Lowest level of a hexomino with free and repulsive walls

A · ·
B C D
E F ·

In the union of these 6 unit squares, a particle has the energy ∫|∇ψ|² + ∮αψ², so that ∂ψ/∂n + αψ = 0 on the boundary. Here α = 1 along the right of A and the right of D; and α = 0 (free, or Neumann) on every other wall. Bound the lowest eigenvalue λ, in the continuum. How does λ respond to a change of one wall?

Bounds are rounded outwards (lower ones down, upper ones up). Gaps come from the printed bounds.

A constant ψ gives λ ≤ (1×2)/6 = 1/3. Along a straight run of squares, the energy per unit probability is at least the lowest level of an interval with the same length and end coefficients.

direction | runs | length | α at the ends | level ≥
along x | A | 1 | 0, 1 | 0.7401
along x | BCD | 3 | 0, 1 | 0.1579
along x | EF | 2 | 0, 0 | 0
along y | ABE | 3 | 0, 0 | 0
along y | CF | 2 | 0, 0 | 0
along y | D | 1 | 0, 0 | 0

No square's two runs are cheaper than E's, so slicing gives only λ ≥ 0.

From above, try a piecewise bilinear ψ with these corner values:

13  8  ·  ·
15 13 14  8
18 18 16  8
20 19 19  ·

Summed over A to F, ∫|∇ψ|² = (156 + 106 + 84 + 304 + 16 + 34)/6 = 350/3 and ∫ψ² = (5478 + 9268 + 8412 + 4912 + 12664 + 11680)/36 = 26207/18. The integral of ψ² is 529/3 where α = 1. So λ ≤ 5274/26207 ≤ 0.2013.

Hersch's method gives each shared edge its own number p, and adds p∫ψ² over that edge to the energy on one side and −p∫ψ² on the other, which changes nothing in total. Each square then separates into intervals with these Robin coefficients at their ends (α at walls), and λ is at least the lowest square's level. The table gives each interval's two coefficients and its ground state, with rounded constants and coordinates measured within the square, and adds up the exact levels, each rounded down.

square | x ends: ground state | y ends: ground state | level ≥
A | (0, 1): cos(0.860x) | (−0.48, 0): cosh(0.753(1−y)) | 0.7401 − 0.5676 = 0.1725
B | (0, −0.07): cosh(0.268x) | (−0.14, 0.48): cos(0.495y + 0.28) | −0.0717 + 0.2446 = 0.1729
C | (0.07, 0.39): cos(0.649x − 0.11) | (−0.23, 0): cosh(0.499(1−y)) | 0.4208 − 0.2488 = 0.1720
D | (−0.39, 1): sin(0.427(1−x) + 0.40) | (0, 0): 1 | 0.1824
E | (0, 0.04): cos(0.199x) | (0, 0.14): cos(0.366y) | 0.0394 + 0.1337 = 0.1731
F | (−0.04, 0): cosh(0.201(1−x)) | (0, 0.23): cos(0.462y) | −0.0406 + 0.2134 = 0.1728

Hence λ ≥ 0.1720, set by C. Subdividing tightens this. Each row below uses the optimal p on its grid for the lower bound, and Rayleigh–Ritz with piecewise biquadratic functions for the upper one. Graded parts grow as 1:3:5:… from both ends.

parts per side | numbers p | functions | lower | upper | gap/upper | time
1 | 6 | 37 | 0.1736 | 0.1842 | 5.8% | 8 ms
2 equal | 36 | 121 | 0.1775 | 0.1827 | 2.8% | 10 ms
4 graded | 168 | 433 | 0.1804 | 0.1819 | 0.82% | 20 ms
8 graded | 720 | 1633 | 0.18129 | 0.18167 | 0.21% | 70 ms
16 graded | 2976 | 6337 | 0.181543 | 0.181640 | 0.053% | 0.4 s

With a single wall changed, the same two methods give these enclosures of λ, for seven of the eight walls.

wall | α | lower | upper
right of D | 1 → 0 | 0.08555 | 0.08573
right of A | 1 → 0 | 0.07042 | 0.07046
top of CD | 0 → ∞ | 0.5136 | 0.5216
right of F | 0 → ∞ | 0.5256 | 0.5328
bottom of D | 0 → ∞ | 0.352 | 0.365
left of ABE | 0 → ∞ | 0.7239 | 0.7243
top of A | 0 → ∞ | 0.2523 | 0.2526